Pairing of 48 active spin-½ atoms in shells of a 2:1 prolate trap: quasi-spin bounds

Above two frozen levels, the model keeps six levels at ε = 0, 1, 2, 3, 4, 5 (in model units), with room for Ω = 3, 3, 6, 6, 10, 10 time-reversed pairs. All 48 spin-½ atoms are paired (seniority 0). With p_j pairs in level j, and S₊ = Σ S_j₊ creating a pair in any state,
H = 2 p₂ + 4 p₃ + 6 p₄ + 8 p₅ + 10 p₆ − G S₊S₋, G = 0.6.
Bound the lowest energy E in this sector.

Bounds are rounded outwards (lower ones down, upper ones up), and the terms that go into them to the safe side. Gaps come from the printed numbers, unless stated otherwise.

The levels are quasi-spins 3/2, 3/2, 3, 3, 5, 5, with S_j₊S_j₋ = p_j(Ω_j − p_j + 1). The Fermi sea p = (3, 3, 6, 6, 6, 0) gives E ≤ 114 − 0.6·(3·1 + 3·1 + 6·1 + 6·1 + 6·5) = 85.2. The total quasi-spin is ≤ 19, so its Casimir gives S₊S₋ ≤ 24·15 = 360 and E ≥ 114 − 0.6·360 = −102. The state φ that attains 360 fills each level to 12/19, and has energy (12/19)·246 − 216 ≤ −60.6.

Cauchy–Schwarz. Here the hole ordering S₊S₋ = S₋S₊ + 10 does better. With weights w = 0.09, 0.09, 0.16, 0.16, 0.24, 0.26 of sum 1, S₋S₊ ≤ Σ S_j₋S_j₊/w_j, so H ≥ Σ f_j(p_j) − 6 with convex f_j:
f₁ = −(0.6/0.09)(p + 1)(3 − p), increments −6.7, 6.7, 20.0
f₂ = 2 p − (0.6/0.09)(p + 1)(3 − p), increments −4.7, 8.7, 22.0
f₃ = 4 p − (0.6/0.16)(p + 1)(6 − p), increments −11.0, −3.5, 4.0, 11.5, 19.0, 26.5
f₄ = 6 p − (0.6/0.16)(p + 1)(6 − p), increments −9.0, −1.5, 6.0, 13.5, 21.0, 28.5
f₅ = 8 p − (0.6/0.24)(p + 1)(10 − p), increments −12.0, −7.0, −2.0, 3.0, …, 33.0
f₆ = 10 p − (0.6/0.26)(p + 1)(10 − p), increments −8.5, −3.8, 0.8, 5.4, …, 33.1
The 24 smallest increments end at 14.6 (next: 18.0) and give p = (2, 2, 4, 4, 6, 6), so E ≥ −20 − 16 − 21.5 − 13.5 − 22 − 4.62 − 6 ≥ −103.7.

Schur complement. The state φ draws 24 of 38 places without replacement, so its energy variance is (24·14/37)·[1964/38 − (246/38)²] ≤ 88.78. Orthogonal to φ the quasi-spin is ≤ 18, so S₊S₋ ≤ 23·14 and H ≥ 114 − 0.6·322 = −79.2. With φ's energy rounded down, the lower root of (−60.64 − E)(−79.2 − E) = 88.78 gives E ≥ −83.2.

Two-level pieces. Write H as a sum of five pieces, each with one step of the spectrum and a share of G, so that E is at least the sum of their minima. With q pairs above level k, a piece is tridiagonal in q, for two quasi-spins that Perron–Frobenius makes maximal.
k | piece | quasi-spins | q | lowest ≥
1 | 2 q − 0.06 S₊S₋ | 3/2, 35/2 | 21 to 24 | 21.73
2 | 2 q − 0.102 S₊S₋ | 3, 16 | 18 to 24 | 2.60
3 | 2 q − 0.138 S₊S₋ | 6, 13 | 12 to 24 | −18.27
4 | 2 q − 0.156 S₊S₋ | 9, 10 | 6 to 20 | −32.42
5 | 2 q − 0.144 S₊S₋ | 14, 5 | 0 to 10 | −40.55
Piece 1 has diagonal (22.92, 25.28, 27.88, 30.72) and off-diagonal −0.06·(√924, √1196, √864). Shifted by −21.73, its pivots are 1.19, 0.755, 0.445, 2.0 > 0.
Piece 2 has diagonal (7.848, 9.848, 12.256, 15.072, 18.296, 21.928, 25.968) and off-diagonal −0.102·(√1596, √2600, √3024, √2904, √2300, 36). Shifted by −2.60, its pivots are 5.25, 4.08, 3.03, 2.10, 1.29, 0.754, 5.5 > 0.
Summing all five, E ≥ −66.91.

Barta. No off-diagonal element of H is positive, so E is at least the least local energy Hψ/ψ of any ψ > 0. With the amplitude Π x_j^p_j on each placement of the 24 pairs, Hψ/ψ = Σ 2ε_j p_j − G[24 + (Σ p_j/x_j)(Σ (Ω_j − p_j) x_j)]. For x = 1, 0.927, 0.862, 0.795, 0.727, 0.66, the five lowest of the 4,613 fillings p and the highest are
(3, 3, 6, 0, 2, 10): 146 − 0.6·(24 + 31.1·10.586) ≥ −65.94
(3, 3, 6, 1, 1, 10): 144 − 0.6·(24 + 30.9817·10.518) ≥ −65.92
(3, 3, 6, 2, 0, 10): 142 − 0.6·(24 + 30.8641·10.45) ≥ −65.92
(3, 3, 0, 0, 8, 10): 170 − 0.6·(24 + 32.392·11.396) ≥ −65.89
(1, 3, 0, 0, 10, 10): 186 − 0.6·(24 + 33.143·11.942) ≥ −65.88
(0, 0, 6, 6, 10, 2): 160 − 0.6·(24 + 31.294·11.061) ≥ −62.09
So E ≥ −65.94.

The projected BCS state (S₁₊ + 0.92 S₂₊ + 0.85 S₃₊ + 0.78 S₄₊ + 0.71 S₅₊ + 0.65 S₆₊)²⁴|0⟩/24! has a squared norm of about 24940, the t²⁴ coefficient of (1 + t)³ (1 + 0.8464 t)³ (1 + 0.7225 t)⁶ (1 + 0.6084 t)⁶ (1 + 0.5041 t)¹⁰ (1 + 0.4225 t)¹⁰. It has ⟨p⟩ ≈ 2.26, 2.16, 4.12, 3.88, 6.01, 5.57 and, from unrounded values, Σ 2ε_j⟨p_j⟩ ≤ 147.8972 and ⟨S₊S₋⟩ ≥ 353.8535, so E ≤ 147.8972 − 0.6·353.8535 ≤ −64.414. Barta's least and greatest local energies Hψ/ψ for a converged ψ > 0 (4,613 components, 0.1 s) give −64.417 ≤ E ≤ −64.416, with ⟨p⟩ ≈ 2.26, 2.16, 4.11, 3.87, 6.03, 5.57. That upper bound is a gain of 149.616 on the sea, of which this projected state misses 0.0013%.

The column G = 0.6 gives the gap from each lower bound above to −64.416, as a share of that gain. The other two use their own gains, and retuned, unrounded bounds.
method | G = 0.15 | G = 0.6 | G = 2.4 | time
Casimir | 149% | 25% | 5.7% | <1 ms
Cauchy–Schwarz | 32% | 26% | 22% | 90 ms
Schur | 131% | 13% | 0.11% | <1 ms
two-level pieces | 28% | 1.7% | 0.095% | 0.1 s
Barta | 18% | 1.0% | 0.057% | 50 ms